A particle in a floor plan of 16 rectangles

· · · · · A · ·
· · · · · B · ·
C · · · · D · E
F G H I J K L M
· · N O P · · ·

The columns are 4, 2, 2, 1, 3, 2, 2 and 2 wide, and the rows, from the top, 1, 1, 4, 3 and 1 high. Bound the lowest eigenvalue λ of the continuum −∇² in the lettered region, with ψ = 0 on its walls. Which shared edges matter most to the lower bound?

Bounds are rounded outwards (lower ones down, upper ones up). Gaps and losses come from the printed bounds.

Enlarging the region lowers λ, so the enclosing 18×10 box gives λ ≥ π²(1/324 + 1/100) ≥ 0.1291. Rounding it into a disc of the same area 96 also lowers it (Faber–Krahn), so λ ≥ 2.4048²π/96 ≥ 0.1892. Along a wall-to-wall chord of length ℓ, the kinetic energy is at least π²/ℓ² per unit probability. Summed over the axis-parallel chords through a point, 1/ℓ² is 1/324 + 1/81 = 5/324 in K; 1/324 + 1/49 = 373/15876 in F and M; 1/324 + 1/16 = 85/1296 in H, I and J; 1/49 + 1/16 = 65/784 in C; 1/36 + 1/16 = 13/144 in N, O and P; 1/324 + 1/9 = 37/324 in G and L; and no less in A, B, D and E. So λ ≥ 5π²/324 ≥ 0.1523.

The inscribed 4×7 rectangle CF gives λ ≤ 65π²/784 ≤ 0.8183. A better trial state mixes the normalized ground states of three rectangles, each extended by zero: u₁ on CF (4×7, level 0.8183), u₂ on HIJNOP (6×4, level 0.8911) and u₃ on FGHIJKLM (18×3, level 1.128). Where they overlap, (∫uᵢuⱼ, ∫∇uᵢ·∇uⱼ) is (0.101, 0.0235) for u₁u₃; (0.638, 0.414) for u₂u₃. These are rounded to the safe side, and ψ = 10u₁ + 3u₂ + 3u₃ has ∫ψ² ≥ 135.544 and ∫|∇ψ|² ≤ 108.8639, so λ ≤ 0.8032.

Hersch's method gives each shared edge its own number p, and adds p∫ψ² over that edge to the energy on one side and −p∫ψ² on the other, which changes nothing in total. Each rectangle then separates into intervals with these Robin coefficients at their ends (∞ at walls), and λ is at least the lowest rectangle's level. The table gives each interval's two coefficients and its ground state, with rounded constants and coordinates measured within the rectangle, and adds up the exact levels, each rounded down.

rectangle | x ends: ground state | y ends: ground state | level ≥
A | (∞, ∞): sin(πx/2) | (−1.53, ∞): sinh(1.33(1−y)) | 2.467 − 1.769 = 0.698
B | (∞, ∞): sin(πx/2) | (−1.34, 1.53): sinh(1.33(1−y) + 1.3) | 2.467 − 1.760 = 0.707
C | (∞, ∞): sin(πx/4) | (−0.14, ∞): sin(0.275(4−y)) | 0.616 + 0.075 = 0.691
D | (∞, ∞): sin(πx/2) | (−1.33, 1.34): sinh(1.33(4−y) + 2.8) | 2.467 − 1.769 = 0.698
E | (∞, ∞): sin(πx/2) | (−1.33, ∞): sinh(1.33(4−y)) | 2.467 − 1.769 = 0.698
F | (∞, 0.51): sin(0.574x) | (∞, 0.14): sin(0.600y) | 0.329 + 0.360 = 0.689
G | (−0.51, −0.09): cosh(0.632(2−x) − 0.14) | (∞, ∞): sin(πy/3) | −0.399 + 1.096 = 0.697
H | (0.09, −0.04): cos(0.144x − 0.56) | (1, ∞): sin(0.819(3−y)) | 0.020 + 0.670 = 0.690
I | (0.04, 0.06): cos(0.315x − 0.13) | (0.7, ∞): sin(0.770(3−y)) | 0.099 + 0.592 = 0.691
J | (−0.06, 0.32): cos(0.231x + 0.25) | (0.86, ∞): sin(0.798(3−y)) | 0.053 + 0.636 = 0.689
K | (−0.32, 0.62): sinh(0.201(2−x) + 0.34) | (∞, 1.33): sin(0.856y) | −0.041 + 0.733 = 0.692
L | (−0.62, 0.52): cosh(0.630(2−x) + 1.2) | (∞, ∞): sin(πy/3) | −0.397 + 1.096 = 0.699
M | (−0.52, ∞): sinh(0.174(2−x)) | (∞, 1.33): sin(0.856y) | −0.031 + 0.733 = 0.702
N | (∞, 0.1): sin(0.844x) | (∞, −1): y | 0.712
O | (−0.1, −0.05): cosh(0.391(1−x) − 0.13) | (∞, −0.7): sin(0.921y) | −0.153 + 0.847 = 0.694
P | (0.05, ∞): sin(0.554(3−x)) | (∞, −0.86): sin(0.639y) | 0.306 + 0.408 = 0.714

Hence λ ≥ 0.689, set by F and J. Subdividing tightens this. Each row below uses the optimal p on its grid for the lower bound, and Rayleigh–Ritz with piecewise biquadratic functions for the upper one. Graded parts grow as 1:3:5:… from both ends.

parts per side | numbers p | functions | lower | upper | gap/upper | time
1 | 17 | 35 | 0.691 | 0.754 | 8.4% | 9 ms
2 equal | 98 | 197 | 0.706 | 0.744 | 5.1% | 30 ms
4 equal | 452 | 905 | 0.722 | 0.739 | 2.3% | 50 ms
8 equal | 1928 | 3857 | 0.7300 | 0.7373 | 0.99% | 0.2 s
8 graded | 1928 | 3857 | 0.7331 | 0.7367 | 0.49% | 0.2 s
16 graded | 7952 | 15905 | 0.7354 | 0.7366 | 0.16% | 1.0 s

The certificate's 0.689 closes 91% of the gap between Faber–Krahn's 0.1892 and the upper bound 0.7366.

The undivided rectangles give 0.6918 with optimal p. Here one edge at a time is held at p = 0, a plain Neumann cut, and the others are re-optimized.

edge | size of its best p | λ ≥ | loss
J–P | 0.87 | 0.5242 | 0.1676
F–G | 0.52 | 0.5894 | 0.1024
H–N | 1.01 | 0.6182 | 0.0736
D–K | 1.33 | 0.6220 | 0.0698
C–F | 0.14 | 0.6301 | 0.0617
I–O | 0.69 | 0.6721 | 0.0197
J–K | 0.32 | 0.6749 | 0.0169
G–H | 0.09 | 0.6781 | 0.0137
K–L | 0.63 | 0.6846 | 0.0072
I–J | 0.06 | 0.6906 | 0.0012
H–I | 0.04 | 0.6909 | 0.0009
L–M | 0.53 | 0.6916 | 0.0002
E–M | 1.33 | 0.6917 | 0.0001
N–O | 0.11 | 0.6917 | 0.0001

No other edge costs more than the last row. The largest p, 1.53 at A–B, isn't the most needed: its two rectangles hold <0.1% of the best trial state, and those of J–P hold 8.3%.